53 electrons with spin and two valleys in a two-dimensional parabolic dot

N = 53 electrons with spin and two valleys have H = Σ½(pᵢ² + rᵢ²) + ΣV(rᵢⱼ) on ℝ², in oscillator units, with V = 10/r for each of 1378 pair distances r. E is the ground-state energy.

Bounds are rounded outwards (lower ones down, upper ones up), and the constants in the Onsager bound in the safe direction. Gaps come from the printed numbers.

Filling shells gives 4 × 1 + 8 × 2 + 12 × 3 + 16 × 4 + 13 × 5 = 185 for V = 0, of which 184 is internal. Keeping fractions x of the internal kinetic energy and y of the trap leaves 184√(xy).

Tangent: convexity in r² gives 1/r ≥ 3/(2 × 8.15) − r²/(2 × 8.15³). Over 1378 pairs that uses 53 × 10/8.15³ = 0.979046 of the trap, so E ≥ 1 + 184√0.020954 + 20670/8.15, at least 2563.83.

Pairs: give them 0.9 of the kinetic energy and 0.99 of the trap, as 1.8p²/53 + 0.99r²/106 + 10/r each. Its levels are certified to be at least 1.8781 if even and 1.8786 if odd, and the Young diagram [4¹³,1] allows the most even pairs, (1378 − 247)/2 = 565.5. So E ≥ 1 + 184√(0.1 × 0.01) + 565.5 × 1.8781 + 812.5 × 1.8786 ≥ 2595.24. Giving them everything, as Hall and Post do, yields 2600.53, which is better.

Onsager: centre a countercharge 53 on the centre of mass, ρ = 0, with surface density ∝ √(10.8² − ρ²). In the plane its potential is at least 39.75π(1 − ρ²/233.28)/10.8, and its self-energy is 842.7π/10.8. Spreading each electron on a sphere of radius 10.8/√159 costs at most √159/10.8. As field energy is positive, ΣV + 0.9913243 × ½Σρᵢ² ≥ 10 × (367.69724 − 61.88006) up to rounding, so E ≥ 1 + 184√0.0086757 + 3058.17180, at least 3076.31.

From above, average the C(20, 13) determinants of least quanta at internal frequency Ω. By relative quanta q, with 1/r in units of √(πΩ/2):
q | pairs | ⟨1/r⟩ | product
0 | 25467/152 | 1 | 167.546
1 | 209045/608 | 1/2 | 171.912
2 | 249399/1216 | 1/2 | 102.549
3 | 43745/152 | 3/8 | 107.924
4 | 160725/1216 | 3/8 | 49.566
5 | 89385/608 | 5/16 | 45.942
6 | 62097/1216 | 5/16 | 15.958
7 | 11375/304 | 35/128 | 10.231
8 | 7371/1216 | 35/128 | 1.657
The sum is 673.285, so the energy is 1 + 92(Ω + 1/Ω) + 8438.376√Ω, and Ω = 0.08 gives E ≤ 3545.10.

Relative to the shift 3545.10 − 185, the gaps are 29% for the tangent, 28% for pairs and 14% for Onsager, so 3076.31 ≤ E ≤ 3545.10.

For other N:
N | free | tangent point | tangent bound | radius | Onsager | Ω | upper
26 | 64 | 6.4 | 768.41 | 8.55 | 859.05 | 0.09 | 1060.06
52 | 180 | 8.1 | 2482.81 | 10.75 | 2973.80 | 0.08 | 3432.86
54 | 190 | 8.2 | 2645.82 | 10.85 | 3178.74 | 0.08 | 3658.82
106 | 518 | 10.25 | 8209.65 | 13.6 | 10334.50 | 0.07 | 11396.95